Saturation field of competing exchange on a partly triangle-decorated ruby lattice, J = (−1, 0.8, 1)

Spins 1/2 sit on the infinite ruby lattice with an extra site joined to both ends of each bond of one kind. Its 2D cell has twelve sites (A1 to A6, B1 to B6), and A6(0,1) is A6 shifted by (0,1) cells. Each cell's 24 bonds form three symmetry classes:
class 1, J₁ = −1: A1–A2, A1–A3, A2–A3, A4–A5, A4–A6, A5–A6 (original bonds, making triangles)
class 2, J₂ = 0.8: A1–A5, A1–A6(0,1), A2–A4, A2–A6(1,0), A3–A4(0,1), A3–A5(1,0) (original bonds, making hexagons)
class 3, J₃ = 1: A1–B1, A1–B4(0,1), A2–B3, A2–B5(1,0), A3–B2, A3–B6, A4–B3, A4–B6(0,−1), A5–B1, A5–B2(−1,0), A6–B4, A6–B5 (making dodecagons)
H = Σ J Sᵢ·Sⱼ − h Σ Sᶻᵢ counts each bond once, with ħ = 1. Bound h*, the least h at which the fully polarized state is a ground state.

Bounds are rounded outwards (lower ones down, upper ones up), and a tiny safety margin can shift even round values. Gaps come from the printed bounds.

Let p₁, p₂, p₃ average the singlet projector Π = 1/4 − S·S by class, and n average ν = 1/2 − Sᶻ. A cell's energy exceeds the polarized state's by 6p₁ − 4.8 p₂ − 12p₃ + 12hn. Since 0 ≤ Πᵢⱼ ≤ νᵢ + νⱼ, and the antiferromagnetic couplings sum to 3.6 at A1 and 2 at B1, h* ≤ 3.6.

Give a magnon, or one flipped spin, the amplitudes u = −1, −1, −1, 1, 1, 1, 0, 0, 0, 0, 0, 0 on A1, A2, A3, A4, A5, A6, B1, B2, B3, B4, B5, B6 in every cell. A bond's Π is then (Δu)²/2, and by class Σ(Δu)² is 0, 6 × 2² = 24 and 12 × 1² = 12. So h* ≥ (0.8 × 24 + 12)/(2 × 6) = 13/5 = 2.6.

A search for compact bound states of two, three or four magnons found none that beats one magnon.

Spread the coefficients of 6p₁ − 4.8 p₂ − 12p₃ + 12hn over a cluster to make an operator W, perhaps with added terms whose weights cancel over equivalent places. If W ≥ 0, then summing its symmetry copies shows that no state lies below the polarized one, so h* ≤ h. Here is one of 12 clusters tried with tuned weights, the best trade-off of bound and simplicity in its size range:
I, B1 with its two neighbours and two further sites: B1, A1, A5, A3, A6
The table has the best h at which a search by Newton's method certified each, to 0.001, with the number of free weights in brackets.
cluster | sites | equal weights | tuned weights | added pair terms | added three-site terms | gap relative to 2.600 | seconds
I | 5 | 4.386 | 2.601 (1) | none free | none free | 0.038% | 0.2

At h = 2.61, number the sites of I from 1 to 5 and share out these weights evenly:
Π, class 1, total 6: 6 over 2–4, 3–5
Π, class 2, total −4.8: −4.8 over 2–3
Π, class 3, total −12: −12 over 1–2, 1–3
ν, A sites, total 15.66: 15.66 over 2, 3; 0 over 4, 5
ν, B sites, total 15.66: 15.66 over 1
With 1 to 5 flipped spins, W's lowest levels are 0.015, 0.41, 1.3, 8.3, 31. Interval Cholesky factorization proves W ≥ 0.014 outside the polarized state, where it vanishes, so h* ≤ 2.61. The table's 2.601 comes from a separate certificate at that h, with the weights tuned to seven decimals.

The best upper bound is the table's entry for I with tuned weights, whose certificate isn't printed. So 2.600 ≤ h* ≤ 2.601. The two sides are only 0.001 apart.